Casimir bounds for Fe₁₄ as a 14-site fragment of the body-centred cubic lattice

Sites 1, 5, 6, 7, 8, 12, 13, 14 are Fe²⁺ (s = 2); sites 2, 3, 4, 9, 10, 11 are Fe³⁺ (s = 5/2). H = Σ J Sᵢ·Sⱼ over 22 bonds (model values, cm⁻¹):
J = 20 on 1–2, 1–3, 1–4, 2–5, 2–7, 3–6, 3–7, 4–7, 4–8, 5–9, 5–10, 6–9, 6–11, 7–9, 7–10, 7–11, 10–13, 11–14
J = 6 on 7–12, 8–12, 12–13, 12–14
Bound E₀, the lowest of its 1.8×10¹⁰ energies, by splitting H into solvable pieces.

Bounds, including those in the coupled state's steps, are rounded outwards (lower ones down, upper ones up). Gaps, the slack and its shares come from the printed numbers.

If H is a sum of pieces, E₀ is at least the sum of their lowest eigenvalues. S(A) sums the spins on the sites A, so S(A)² = Σ s(s+1) + 2Σ Sᵢ·Sⱼ. Two such spins of sizes a and b, coupled to c (written a ⊗ b → c), have S(A)·S(B) = [c(c+1) − a(a+1) − b(b+1)]/2. Images are under the 6 symmetries generated by (2 3)(5 6)(10 11)(13 14) and (1 5)(3 9)(4 10)(8 13).

Minimizing each bond, E₀ ≥ −18×20×2×(5/2 + 1) − 4×6×2×(2 + 1) = −2664. That would need S₇·S(2,3,4,9,10,11,12) = −6×7 − 6 = −48, below its minimum −36.

A star is a site with some of its neighbours. A linear program shares the couplings among stars:
  6 S₇·S(2,3,4,9,10,11,12) ≥ −6×2×(17 + 1) = −216
  14 S₇·S(2,3,4,9,10,11) ≥ −14×2×(15 + 1) = −448
  20 S₁·S(2,3,4) ≥ −20×2×(15/2 + 1) = −340; likewise S₅·S(2,9,10) and S₆·S(3,9,11)
  6 S₈·S(4,12) ≥ −6×2×(9/2 + 1) = −66; likewise S₁₃·S(10,12) and S₁₄·S(11,12)
  14 S₄·S₈ ≥ −14×2×(5/2 + 1) = −98; likewise S₁₀·S₁₃ and S₁₁·S₁₄
Pairs in several pieces get their full J: 14 + 6 = 20 on 2–7, 4–7, 4–8 (and pairs equivalent by symmetry). So E₀ ≥ −216 − 448 − 3×340 − 3×66 − 3×98 = −2176. Bicliques such as S(1,7)·S(2,3,4) gain nothing.

Any state's mean energy bounds E₀ from above. A collinear state with 2, 3, 4, 9, 10, 11, 12 down satisfies every bond and gives −18×100 − 4×24 = −1896. In a coupled state Sᵢ acts as gᵢS(A) (projection theorem), with g = 1 at first. Joining A to B adds the energy K times the product S(A)·S(B), where K = Σ J gᵢgⱼ over the bonds between them:
  Align S(3,9,11) to 15/2: g = 1/3.
  Align S(7,8) to 4: g = 1/2.
  Align S(13,14) to 4: g = 1/2.
  S(3,9,11) with S₆, 15/2 ⊗ 2 → 11/2: product (35.75 − 63.75 − 6)/2 = −17, K = 3×20×(1/3) = 20, energy −340; g scales by (63.75 − 17)/35.75 = 17/13 and −4/13.
  S₂ with S(3,6,9,11), 5/2 ⊗ 11/2 → 8: product (72 − 8.75 − 35.75)/2 = 13.75, K = 0, energy 0; g scales by (8.75 + 13.75)/72 = 5/16 and 11/16.
  S(2,3,6,9,11) with S₁₀, 8 ⊗ 5/2 → 21/2: product (120.75 − 72 − 8.75)/2 = 20, K = 0, energy 0; g scales by (72 + 20)/120.75 = 16/21 and 5/21.
  S(2,3,6,9,10,11) with S₅, 21/2 ⊗ 2 → 17/2: product (80.75 − 120.75 − 6)/2 = −23, K = 2×20×(5/21) + 20×(187/819) = 11540/819, energy < −324.07; g scales by (120.75 − 23)/80.75 = 23/19 and −4/19.
  S(2,3,5,6,9,10,11) with S₄, 17/2 ⊗ 5/2 → 11: product (132 − 80.75 − 8.75)/2 = 21.25, K = 0, energy 0; g scales by (80.75 + 21.25)/132 = 17/22 and 5/22.
  S₁ with S(2…6,9,10,11), 2 ⊗ 11 → 9: product (90 − 6 − 132)/2 = −24, K = 20×(1955/8778) + 20×(6647/31122) + 20×(5/22) > 13.2713, energy < −318.51; g scales by (6 − 24)/90 = −1/5 and 6/5.
  S(1…6,9,10,11) with S₁₂, 9 ⊗ 2 → 11: product (132 − 90 − 6)/2 = 18, K = 0, energy 0; g scales by (90 + 18)/132 = 9/11 and 2/11.
  S(1…6,9,10,11,12) with S(13,14), 11 ⊗ 4 → 7: product (56 − 132 − 20)/2 = −48, K = 20×(3519/16093)×(1/2) + 20×(19941/95095)×(1/2) + 2×6×(2/11)×(1/2) > 5.3745, energy < −257.97; g scales by (132 − 48)/56 = 3/2 and −1/2.
  S(1…6,9…14) with S(7,8), 7 ⊗ 4 → 3: product (12 − 56 − 20)/2 = −32, K = 2×20×(10557/32186)×(1/2) + 3×20×(59823/190190)×(1/2) + 2×20×(81/242)×(1/2) + 2×6×(3/11)×(1/2) > 24.3268, energy < −778.45.
So E₀ ≤ −340 − 324.07 − 318.51 − 257.97 − 778.45 = −2019.0, with S = 3.

method | certified E₀ | relative gap to −2086.3
22 bonds | ≥ −2664.0 | 28%
+ 170 stars | ≥ −2176.0 | 4.3%
+ 15 bicliques | ≥ −2176.0 | 4.3%
+ mixtures of S(A)², S(B)², S(A)·S(B) on pairs, ≤ 6 connected sites, stars or bicliques (0.5 s) | ≥ −2176.0 | 4.3%
SDP, ⟨O†O⟩ ≥ 0 for O linear in the spins (25 moments, <0.1 s) | ≥ −2752.5 | 32%
SDP, O quadratic (836 moments, 0.9 s) | ≥ −2089.2 | 0.14%
collinear | ≤ −1896.0 | 9.1%
coupled | ≤ −2019.0 | 3.2%
matrix-product state (80 multiplets kept, S = 3, 4 s) | ≤ −2086.3 | 0

Uncertified ⟨Sᵢ·Sⱼ⟩, averaged over images, in the matrix-product state (coupled state in brackets): −5.58 (−5.42) on 1–2, −5.48 (−5.53) on 1–4, −5.28 (−5.10) on 2–7, −5.11 (−5.21) on 4–7, −6.08 (−5.21) on 4–8, −3.88 (−4.36) on 7–12, −4.29 (−4.36) on 8–12. The last split's slack, −2086.3 + 2176 = 89.7, divides among its pieces by how far their means in that state (from unrounded correlations) exceed their minima:
piece | mean | minimum | share with images
14 S₄·S₈ | −85 | −98 | 43%
20 S₁·S(2,3,4) | −332.7 | −340 | 24%
14 S₇·S(2,3,4,9,10,11) | −436.3 | −448 | 13%
6 S₈·S(4,12) | −62.2 | −66 | 13%
6 S₇·S(2,3,4,9,10,11,12) | −210.2 | −216 | 6%
Rounding makes the shares total 99%.